Ground-state bootstrap of two planar rotors with nematic coupling

The angles φⱼ have period 2π, and nⱼ = −i ∂/∂φⱼ has no cut-off. H = n₁² + n₂² + V, with
  V = −4 cos φ₁ − 4 cos φ₂ + 3 cos(φ₁ − φ₂) − 4 cos 3φ₁ − 4 cos 3φ₂ − 6 cos(2φ₁ − 2φ₂).
Bound the ground energy E₀ on both sides.

Bounds, including derived ones, are rounded outwards (lower ones down, upper ones up). Gaps and growth factors come from the printed numbers.

The ground state is invariant under (φ₁, φ₂) → (−φ₁, −φ₂) and (φ₁, φ₂) → (φ₂, φ₁). For an angle θ, write i[H, θ] = 2κm with [θ, m] = i, and V′ = i[m, V]. The stationarity of m sin tθ is the recursion 2κt⟨m cos tθ m⟩ = ⟨V′ sin tθ⟩ − ½κt³⟨cos tθ⟩. For instance, at t = 1:
  θ = 3φ₁: κ = 9, m = (1/3)n₁, V′ = (4 sin φ₁ − 3 sin(φ₁ − φ₂) + 12 sin 3φ₁ + 12 sin(2φ₁ − 2φ₂))/3
    ⟨m cos θ m⟩ = (12 + 4⟨cos 2φ₁⟩ − 27⟨cos 3φ₁⟩ − 3⟨cos(2φ₁ + φ₂)⟩ + 12⟨cos(φ₁ + 2φ₂)⟩ − 4⟨cos 4φ₁⟩ + 3⟨cos(4φ₁ − φ₂)⟩ − 12⟨cos 6φ₁⟩ − 12⟨cos(5φ₁ − 2φ₂)⟩)/108
  θ = 2φ₁ − 2φ₂: κ = 8, m = 0.25n₁ − 0.25n₂, V′ = sin φ₁ − sin φ₂ − 1.5 sin(φ₁ − φ₂) + 3 sin 3φ₁ − 3 sin 3φ₂ + 6 sin(2φ₁ − 2φ₂)
    ⟨m cos θ m⟩ = (12 − 3⟨cos(φ₁ − φ₂)⟩ + 6⟨cos(2φ₁ + φ₂)⟩ + 2⟨cos(2φ₁ − φ₂)⟩ + 6⟨cos(φ₁ + 2φ₂)⟩ + 2⟨cos(φ₁ − 2φ₂)⟩ − 16⟨cos(2φ₁ − 2φ₂)⟩ − 2⟨cos(3φ₁ − 2φ₂)⟩ − 2⟨cos(2φ₁ − 3φ₂)⟩ + 3⟨cos(3φ₁ − 3φ₂)⟩ − 6⟨cos(5φ₁ − 2φ₂)⟩ − 6⟨cos(2φ₁ − 5φ₂)⟩ − 12⟨cos(4φ₁ − 4φ₂)⟩)/64

For a real periodic F, H is the local energy ε = (H exp F)/exp F plus a positive form in the operators ∂ⱼ − ∂ⱼF. Take
  F = 1.3 cos φ₁ + 1.3 cos φ₂ − 0.41 cos(φ₁ − φ₂) + 0.25 cos 3φ₁ + 0.25 cos 3φ₂ + 0.32 cos(2φ₁ − 2φ₂)
  ∂₁F = −1.3 sin φ₁ + 0.41 sin(φ₁ − φ₂) − 0.75 sin 3φ₁ − 0.64 sin(2φ₁ − 2φ₂)
  ∂₂F = −1.3 sin φ₂ − 0.41 sin(φ₁ − φ₂) − 0.75 sin 3φ₂ + 0.64 sin(2φ₁ − 2φ₂)
  ε = −2.8302 − 2.167 cos φ₁ − 2.167 cos φ₂ − 0.13 cos 2φ₁ + 2.7048 cos(φ₁ − φ₂) − 0.13 cos 2φ₂ − 1.75 cos 3φ₁ − 0.1725 cos(2φ₁ + φ₂) − 1.365 cos(2φ₁ − φ₂) − 0.1725 cos(φ₁ + 2φ₂) − 1.365 cos(φ₁ − 2φ₂) − 1.75 cos 3φ₂ + 0.975 cos 4φ₁ − 3.2719 cos(2φ₁ − 2φ₂) + 0.975 cos 4φ₂ − 0.3075 cos(4φ₁ − φ₂) + 0.832 cos(3φ₁ − 2φ₂) + 0.832 cos(2φ₁ − 3φ₂) − 0.3075 cos(φ₁ − 4φ₂) + 0.28125 cos 6φ₁ − 0.5248 cos(3φ₁ − 3φ₂) + 0.28125 cos 6φ₂ + 0.48 cos(5φ₁ − 2φ₂) + 0.48 cos(2φ₁ − 5φ₂) + 0.4096 cos(4φ₁ − 4φ₂)
A sum of squares proves ε ≥ −10.6, so E₀ ≥ −10.6.

At level L, an operator O combines products of up to L of V's exponentials, and of up to L − 1 with one nⱼ. Every state has ⟨O†O⟩ ≥ 0, and the ground state is stationary and has ⟨O†[H, O]⟩ ≥ 0 too. The least and greatest ⟨H⟩ that they allow bound E₀, by exactly checked semidefinite duals. The gap is from the lower bound to the best trial energy, relative to the energy gained from V, −E₀ ≈ 9.26.

L | operators | lower, from ⟨O†O⟩ alone | lower | upper | gap | seconds
1 | 15 | −10.13 | −9.93 | none | 0.072 | 0.08
2 | 87 | −9.26436 | −9.26400 | 0.49 | 1.4×10⁻⁵ | 2

Trial states give E₀ ≤ −9.12 (a product state) and E₀ ≤ −9.26387 (all |nⱼ| ≤ 15). With constraints left out at level 2:

restriction | lower | distance from the best trial energy grows by
no exponential multiplies an nⱼ | −9.2676 | ×29
only multiples of one term's angle | −9.2664 | ×19
⟨O†[H, O]⟩ ≥ 0 only at level 1, stationarity kept | −9.26416 | ×2.2
no product of two exponentials | −9.2718 | ×61
no new operator uses 2φ₁ − 2φ₂ | −9.26423 | ×2.8

The constraints bound other means too. The last two columns are uncertified.

mean of | certified at level 2, with ⟨H⟩ ≤ the trial energy | an optimum of ⟨O†O⟩ ≥ 0 at level 1 | product state
cos(2φ₁ − 2φ₂) | [0.66941, 0.66994] | 0.67 | 0.63
cos(φ₁ − φ₂) | [0.90182, 0.90269] | 0.77 | 0.89
cos 3φ₁ | [0.58063, 0.58092] | 0.59 | 0.60
cos φ₁ | [0.93911, 0.93952] | 0.87 | 0.94
n₁² | [2.1027, 2.1055] | 1.66 | 2.13
n₁n₂ | [−0.3814, −0.3799] | −0.30 | 0 within 10⁻⁴

The mean of 3 cos(φ₁ − φ₂) is provably positive, so that term is frustrated. O = −sin φ₁ − sin φ₂ + 0.1 sin 3φ₁ + 0.1 sin 3φ₂ has zero mean, ⟨O[H, O]⟩ ≤ 1.182 and ⟨O²⟩ ≥ 0.174, so E₁ − E₀ ≤ 6.794 (diagonalization gives 3.789). The harmonic approximation min V + ½Σω, with min V ≈ −19 and ω ≈ 8.94, 12.81, gives −8.125, which is provably too high.